Pair creation of bosons on an open chain of six sites

The a are boson annihilation operators. Enclose the lowest eigenvalue E₀ of
  (a) H = 5a₁†a₁ + 5a₂†a₂ + 5a₃†a₃ + 5a₄†a₄ + 5a₅†a₅ + 5a₆†a₆ + (2a₁a₂ + 2a₂a₃ + 2a₃a₄ + 2a₄a₅ + 2a₅a₆ + h.c.)
  (b) H = 6a₁†a₁ + 6a₂†a₂ + 6a₃†a₃ + 7a₄†a₄ + 5a₅†a₅ + 7a₆†a₆ + (2a₁a₂ + 2a₂a₃ + 2a₃a₄ + 2a₄a₅ + 2a₅a₆ + h.c.)
  (c) H = 6a₁†a₁ + 6a₂†a₂ + 6a₃†a₃ + 6a₄†a₄ + 6a₅†a₅ + 6a₆†a₆ + (a₁a₂ + a₂a₃ + a₃a₄ + a₄a₅ + a₅a₆ + h.c.)
  (d) H = 10a₁†a₁ + 12a₂†a₂ + 8a₃†a₃ + 8a₄†a₄ + 12a₅†a₅ + 10a₆†a₆ + (3a₁a₂ + 3a₂a₃ + 2a₃a₄ + 3a₄a₅ + 3a₅a₆ + h.c.)

Bounds are rounded outwards (lower ones down, upper ones up). Percentages come from the rounded numbers as printed.

(a) Write |A|² for A†A, and share each pair term between the squares of its two sites:
  |4a₁ + a₂†|² = 1 + 16a₁†a₁ + a₂†a₂ + (4a₁a₂ + h.c.)
  |a₁† + 4a₂ + a₃†|² = 2 + a₁†a₁ + 16a₂†a₂ + a₃†a₃ + (4a₁a₂ + a₃†a₁ + 4a₂a₃ + h.c.)
  |a₂† + 4a₃ + a₄†|² = 2 + a₂†a₂ + 16a₃†a₃ + a₄†a₄ + (4a₂a₃ + a₄†a₂ + 4a₃a₄ + h.c.)
  |a₃† + 4a₄ + a₅†|² = 2 + a₃†a₃ + 16a₄†a₄ + a₅†a₅ + (4a₃a₄ + a₅†a₃ + 4a₄a₅ + h.c.)
  |a₄† + 4a₅ + a₆†|² = 2 + a₄†a₄ + 16a₅†a₅ + a₆†a₆ + (4a₄a₅ + a₆†a₄ + 4a₅a₆ + h.c.)
  |a₅† + 4a₆|² = 1 + a₅†a₅ + 16a₆†a₆ + (4a₅a₆ + h.c.)
Subtracting these from H with weights 1/4, 1/4, 1/4, 1/4, 1/4, 1/4 leaves R, where
  4R = −10 + 3a₁†a₁ + 2a₂†a₂ + 2a₃†a₃ + 2a₄†a₄ + 2a₅†a₅ + 3a₆†a₆ − (a₃†a₁ + a₄†a₂ + a₅†a₃ + a₆†a₄ + h.c.).
Its quadratic part is diagonally dominant, hence nonnegative, so E₀ ≥ −5/2 = −2.5.

For an upper bound, take (6 − a₁†a₂† − a₂†a₃† − a₃†a₄† − a₄†a₅† − a₅†a₆†)|0⟩. With amplitudes v₀ and vᵢⱼ, pair couplings g and frequencies ω, the energy is 2v₀Σ gᵢⱼvᵢⱼ + Σ (ωᵢ + ωⱼ)vᵢⱼ² over the squared norm. So ⟨H⟩ = [12·(−10) + 10 + 10 + 10 + 10 + 10]/41 = −70/41 ≤ −1.7073.

Hence −2.5 ≤ E₀ ≤ −1.7073, a gap of 46% of the trial energy's depth below the vacuum (at 0). Numerically (uncertified) E₀ ≈ −2.2804, so the upper bound has 72% of the slack.

(b) Take
  |5a₁ + a₂†|² = 1 + 25a₁†a₁ + a₂†a₂ + (5a₁a₂ + h.c.)
  |a₁† + 5a₂ + a₃†|² = 2 + a₁†a₁ + 25a₂†a₂ + a₃†a₃ + (5a₁a₂ + a₃†a₁ + 5a₂a₃ + h.c.)
  |a₂† + 5a₃ + a₄†|² = 2 + a₂†a₂ + 25a₃†a₃ + a₄†a₄ + (5a₂a₃ + a₄†a₂ + 5a₃a₄ + h.c.)
  |a₃† + 6a₄ + a₅†|² = 2 + a₃†a₃ + 36a₄†a₄ + a₅†a₅ + (6a₃a₄ + a₅†a₃ + 6a₄a₅ + h.c.)
  |a₄† + 4a₅ + a₆†|² = 2 + a₄†a₄ + 16a₅†a₅ + a₆†a₆ + (4a₄a₅ + a₆†a₄ + 4a₅a₆ + h.c.)
  |a₅† + 6a₆|² = 1 + a₅†a₅ + 36a₆†a₆ + (6a₅a₆ + h.c.)
Subtracting these from H with weights 1/5, 1/5, 1/5, 1/6, 1/4, 1/6 leaves R, where
  60R = −120 + 48a₁†a₁ + 36a₂†a₂ + 38a₃†a₃ + 33a₄†a₄ + 40a₅†a₅ + 45a₆†a₆ − (12a₃†a₁ + 12a₄†a₂ + 10a₅†a₃ + 15a₆†a₄ + h.c.).
Its quadratic part is diagonally dominant, hence nonnegative, so E₀ ≥ −2.

For an upper bound, take (7 − a₁†a₂† − a₂†a₃† − a₃†a₄† − a₄†a₅† − a₅†a₆†)|0⟩. So ⟨H⟩ = [14·(−10) + 12 + 12 + 13 + 12 + 12]/54 = −79/54 ≤ −1.4629.

Hence −2 ≤ E₀ ≤ −1.4629, a gap of 37% of the trial energy's depth below the vacuum (at 0). Numerically E₀ ≈ −1.7777, so the upper bound has 59% of the slack.

(c) Take
  |10a₁ + a₂†|² = 1 + 100a₁†a₁ + a₂†a₂ + (10a₁a₂ + h.c.)
  |a₁† + 10a₂ + a₃†|² = 2 + a₁†a₁ + 100a₂†a₂ + a₃†a₃ + (10a₁a₂ + a₃†a₁ + 10a₂a₃ + h.c.)
  |a₂† + 10a₃ + a₄†|² = 2 + a₂†a₂ + 100a₃†a₃ + a₄†a₄ + (10a₂a₃ + a₄†a₂ + 10a₃a₄ + h.c.)
  |a₃† + 10a₄ + a₅†|² = 2 + a₃†a₃ + 100a₄†a₄ + a₅†a₅ + (10a₃a₄ + a₅†a₃ + 10a₄a₅ + h.c.)
  |a₄† + 10a₅ + a₆†|² = 2 + a₄†a₄ + 100a₅†a₅ + a₆†a₆ + (10a₄a₅ + a₆†a₄ + 10a₅a₆ + h.c.)
  |a₅† + 10a₆|² = 1 + a₅†a₅ + 100a₆†a₆ + (10a₅a₆ + h.c.)
Subtracting these from H with weights 1/20, 1/20, 1/20, 1/20, 1/20, 1/20 leaves R, where
  20R = −10 + 19a₁†a₁ + 18a₂†a₂ + 18a₃†a₃ + 18a₄†a₄ + 18a₅†a₅ + 19a₆†a₆ − (a₃†a₁ + a₄†a₂ + a₅†a₃ + a₆†a₄ + h.c.).
Its quadratic part is diagonally dominant, hence nonnegative, so E₀ ≥ −1/2 = −0.5.

For an upper bound, take (12 − a₁†a₂† − a₂†a₃† − a₃†a₄† − a₄†a₅† − a₅†a₆†)|0⟩. So ⟨H⟩ = [24·(−5) + 12 + 12 + 12 + 12 + 12]/149 = −60/149 ≤ −0.4026.

Hence −0.5 ≤ E₀ ≤ −0.4026, a gap of 24% of the trial energy's depth below the vacuum (at 0). Numerically E₀ ≈ −0.4245, so the lower bound has 78% of the slack.

(d) Take
  |6a₁ + a₂†|² = 1 + 36a₁†a₁ + a₂†a₂ + (6a₁a₂ + h.c.)
  |3a₁† + 22a₂ + 4a₃†|² = 25 + 9a₁†a₁ + 484a₂†a₂ + 16a₃†a₃ + (66a₁a₂ + 12a₃†a₁ + 88a₂a₃ + h.c.)
  |a₂† + 7a₃ + a₄†|² = 2 + a₂†a₂ + 49a₃†a₃ + a₄†a₄ + (7a₂a₃ + a₄†a₂ + 7a₃a₄ + h.c.)
  |a₃† + 7a₄ + a₅†|² = 2 + a₃†a₃ + 49a₄†a₄ + a₅†a₅ + (7a₃a₄ + a₅†a₃ + 7a₄a₅ + h.c.)
  |4a₄† + 22a₅ + 3a₆†|² = 25 + 16a₄†a₄ + 484a₅†a₅ + 9a₆†a₆ + (88a₄a₅ + 12a₆†a₄ + 66a₅a₆ + h.c.)
  |a₅† + 6a₆|² = 1 + a₅†a₅ + 36a₆†a₆ + (6a₅a₆ + h.c.)
Subtracting these from H with weights 1/4, 1/44, 1/7, 1/7, 1/44, 1/4 leaves R, where
  308R = −680 + 245a₁†a₁ + 187a₂†a₂ + 152a₃†a₃ + 152a₄†a₄ + 187a₅†a₅ + 245a₆†a₆ − (84a₃†a₁ + 44a₄†a₂ + 44a₅†a₃ + 84a₆†a₄ + h.c.).
Its quadratic part is diagonally dominant, hence nonnegative, so E₀ ≥ −170/77 ≥ −2.2078.

For an upper bound, take (8 − a₁†a₂† − a₂†a₃† − a₃†a₄† − a₄†a₅† − a₅†a₆†)|0⟩. So ⟨H⟩ = [16·(−14) + 22 + 20 + 16 + 20 + 22]/69 = −124/69 ≤ −1.7971.

Hence −2.2078 ≤ E₀ ≤ −1.7971, a gap of 23% of the trial energy's depth below the vacuum (at 0). Numerically E₀ ≈ −2.0814, so the upper bound has 69% of the slack.